A quantum dot of 20 unit cubes in three layers

Layer 1:
· A B C ·
· D E F G
H · I J K

Layer 2:
· L M · ·
N O P · ·
Q · R · ·

Layer 3:
· · · · ·
S T · · ·
· · · · ·

Layers are stacked along z, with x to the right and y up the page. Bound the lowest eigenvalue λ of the continuum −∇² in the union of A to T, with ψ = 0 on its surface. Which shared faces matter most to the lower bound?

Bounds are rounded outwards (lower ones down, upper ones up). Gaps and losses come from the printed bounds.

Enlarging the dot lowers λ, so the enclosing 5×3×3 box gives λ ≥ π²(1/25 + 1/9 + 1/9) ≥ 2.588. The ball of the same volume 20, with a radius just under 1.6839, lies lower too (Faber–Krahn), so λ ≥ π²/1.6839² ≥ 3.480. Along a wall-to-wall chord of length ℓ, the kinetic energy is at least π²/ℓ² per unit probability. Summed over the axis-parallel chords through a point, 1/ℓ² is 1/16 + 1/9 + 1/4 = 61/144 in D and E; 1/9 + 1/9 + 1/4 = 17/36 in B, I, O and P; 1/9 + 1/4 + 1/4 = 11/18 in A, M and N; 1/4 + 1/4 + 1/4 = 3/4 in L; 1/16 + 1/9 + 1 = 169/144 in F; 1/9 + 1/9 + 1 = 11/9 in C and J; and no less in G, H, K, Q, R, S and T. So λ ≥ 61π²/144 ≥ 4.180.

A plane section, which costs at least its own lowest level (certified separately), can replace two of the chords. Each cube then pays for its section and for the chord normal to it.

normal | sections and their lower bounds | a cheapest cube | λ ≥
x | BEIMPR 3.56; ADLOT 4.69; HNQS 8.58; CFJ 10.96; GK 12.33 | E: 3.56 + π²/16 | 4.17
y | DEFGNOPST 3.61; ABCLM 4.69; IJKR 9.35; HQ 12.33 | E: 3.61 + π²/9 | 4.70
z | ABCDEFGIJK 2.31; LMNOPQR 4.45; ST 12.33; H 19.73 | D: 2.31 + π²/9 | 3.40

The inscribed 2×2×2 box ABDELMOP gives λ ≤ 3π²/4 ≤ 7.403. A better trial state mixes the normalized ground states of four boxes, each extended by zero: u₁ on ABDELMOP (2×2×2, level 7.403), u₂ on BCEFIJ (2×3×1, level 13.44), u₃ on BEIMPR (1×3×2, level 13.44) and u₄ on NOST (2×1×2, level 14.81). Where they overlap, (∫uᵢuⱼ, ∫∇uᵢ·∇uⱼ) is (0.154, 0.170) for u₁u₂; (0.486, 2.94) for u₁u₃; (0.0608, −0.150) for u₁u₄; (0.360, 2.18) for u₂u₃. These are rounded to the safe side, and ψ = 10u₁ + 2u₂ + u₃ + u₄ has ∫ψ² ≥ 124.536 and ∫|∇ψ|² ≤ 893.63, so λ ≤ 7.176.

Hersch's method gives each shared face its own number p, and adds p∫ψ² over that face to the energy on one side and −p∫ψ² on the other, which changes nothing in total. Each cube then separates into intervals with these Robin coefficients at their ends (∞ at walls), and λ is at least the lowest cube's level. The table gives each interval's two coefficients and its ground state, with rounded constants and coordinates measured within the cube, and adds up the exact levels, each rounded down.

cube | x ends: ground state | y | z | level ≥
A | (∞, −0.1): sin(1.50x) | (−0.2, ∞): sin(1.43(1−y)) | (∞, −0.2): sin(1.43z) | 2.26 + 2.05 + 2.05 = 6.36
B | (0.1, 2.3): sin(1.18(1−x) + 0.47) | (−0.3, ∞): sin(1.35(1−y)) | (∞, 0.3): sin(1.74z) | 1.39 + 1.82 + 3.03 = 6.24
C | (−2.3, ∞): sinh(2.25(1−x)) | (−0.4, ∞): sin(1.26(1−y)) | (∞, ∞): sin(πz) | −5.06 + 1.59 + 9.86 = 6.39
D | (∞, −0.4): sin(1.26x) | (∞, 0.2): sin(1.69y) | (∞, −0.3): sin(1.35z) | 1.59 + 2.85 + 1.82 = 6.26
E | (0.4, 2.1): sin(1.31(1−x) + 0.56) | (1.8, 0.3): cos(1.22y − 0.98) | (∞, 0.3): sin(1.74z) | 1.71 + 1.48 + 3.03 = 6.22
F | (−2.1, 2.7): sinh(2.09(1−x) + 1.0) | (0.7, 0.4): cos(0.995y − 0.61) | (∞, ∞): sin(πz) | −4.38 + 0.99 + 9.86 = 6.47
G | (−2.7, ∞): sinh(2.67(1−x)) | (0.9, ∞): sin(1.99(1−y)) | (∞, ∞): sin(πz) | −7.16 + 3.97 + 9.86 = 6.67
H | (∞, ∞): sin(πx) | (∞, ∞): sin(πy) | (∞, −3.6): sinh(3.59z) | 9.86 + 9.86 − 12.93 = 6.79
I | (∞, 2.1): sin(2.31x) | (∞, −1.8): sinh(1.68y) | (∞, 0.7): sin(1.92z) | 5.33 − 2.82 + 3.68 = 6.19
J | (−2.1, 2): cosh(2.10(1−x) + 1.8) | (∞, −0.7): sin(0.921y) | (∞, ∞): sin(πz) | −4.42 + 0.84 + 9.86 = 6.28
K | (−2, ∞): sinh(1.92(1−x)) | (∞, −0.9): sin(0.542y) | (∞, ∞): sin(πz) | −3.67 + 0.29 + 9.86 = 6.48
L | (∞, 0): sin(πx/2) | (−0.7, ∞): sin(0.921(1−y)) | (0.2, ∞): sin(1.69(1−z)) | 2.46 + 0.84 + 2.85 = 6.15
M | (0, ∞): cos(πx/2) | (−0.2, ∞): sin(1.43(1−y)) | (−0.3, ∞): sin(1.35(1−z)) | 2.46 + 2.05 + 1.82 = 6.33
N | (∞, −2.2): sinh(2.14x) | (3.1, ∞): sin(2.47(1−y)) | (∞, 1.6): sin(2.20z) | −4.58 + 6.09 + 4.83 = 6.34
O | (2.2, −0.3): sin(0.862x + 0.37) | (∞, 0.7): sin(1.92y) | (0.3, 2.9): sin(1.35(1−z) + 0.44) | 0.74 + 3.68 + 1.82 = 6.24
P | (0.3, ∞): sin(1.74(1−x)) | (2.1, 0.2): sin(1.21y + 0.52) | (−0.3, ∞): sin(1.35(1−z)) | 3.03 + 1.46 + 1.82 = 6.31
Q | (∞, ∞): sin(πx) | (∞, −3.1): sinh(3.09y) | (3.6, ∞): sin(2.53(1−z)) | 9.86 − 9.54 + 6.39 = 6.71
R | (∞, ∞): sin(πx) | (∞, −2.1): sinh(2.03y) | (−0.7, ∞): sin(0.921(1−z)) | 9.86 − 4.12 + 0.84 = 6.58
S | (∞, −1.4): sinh(1.14x) | (∞, ∞): sin(πy) | (−1.6, ∞): sinh(1.43(1−z)) | −1.31 + 9.86 − 2.04 = 6.51
T | (1.4, ∞): sin(2.15(1−x)) | (∞, ∞): sin(πy) | (−2.9, ∞): sinh(2.88(1−z)) | 4.61 + 9.86 − 8.31 = 6.16

Hence λ ≥ 6.15, set by L, which beats the planes' 4.70. Subdividing tightens this. Each row below uses the optimal p on its grid for the lower bound, and Rayleigh–Ritz with piecewise triquadratic functions for the upper one. Graded parts grow as 1:3:5 from both ends.

parts per side | numbers p | functions | lower | upper | gap/upper | time
1 | 29 | 61 | 6.28 | 6.88 | 8.7% | 10 ms
2 equal | 356 | 835 | 6.47 | 6.78 | 4.6% | 70 ms
4 equal | 3344 | 8359 | 6.60 | 6.75 | 2.2% | 0.9 s
4 graded | 3344 | 8359 | 6.641 | 6.738 | 1.4% | 0.9 s
6 graded | 11844 | 30251 | 6.683 | 6.732 | 0.73% | 8.8 s

The undivided cubes give 6.282 with optimal p. Here one face at a time is held at p = 0, a plain Neumann cut, and the others are re-optimized.

face | size of its best p | λ ≥ | loss
E–F | 2.16 | 5.996 | 0.286
O–T | 2.88 | 6.005 | 0.277
E–I | 1.78 | 6.061 | 0.221
N–O | 2.25 | 6.092 | 0.190
P–R | 2.16 | 6.094 | 0.188
B–C | 2.32 | 6.140 | 0.142
L–O | 0.69 | 6.161 | 0.121
I–J | 2.07 | 6.223 | 0.059
D–E | 0.45 | 6.235 | 0.047
E–P | 0.33 | 6.239 | 0.043
N–Q | 3.18 | 6.239 | 0.043
O–P | 0.27 | 6.260 | 0.022
N–S | 1.69 | 6.263 | 0.019
D–O | 0.29 | 6.265 | 0.017

No other face costs more than the last row. The largest p, 3.67 at H–Q, isn't the most needed: its two cubes hold <0.1% of the best trial state, and those of E–F hold 19%.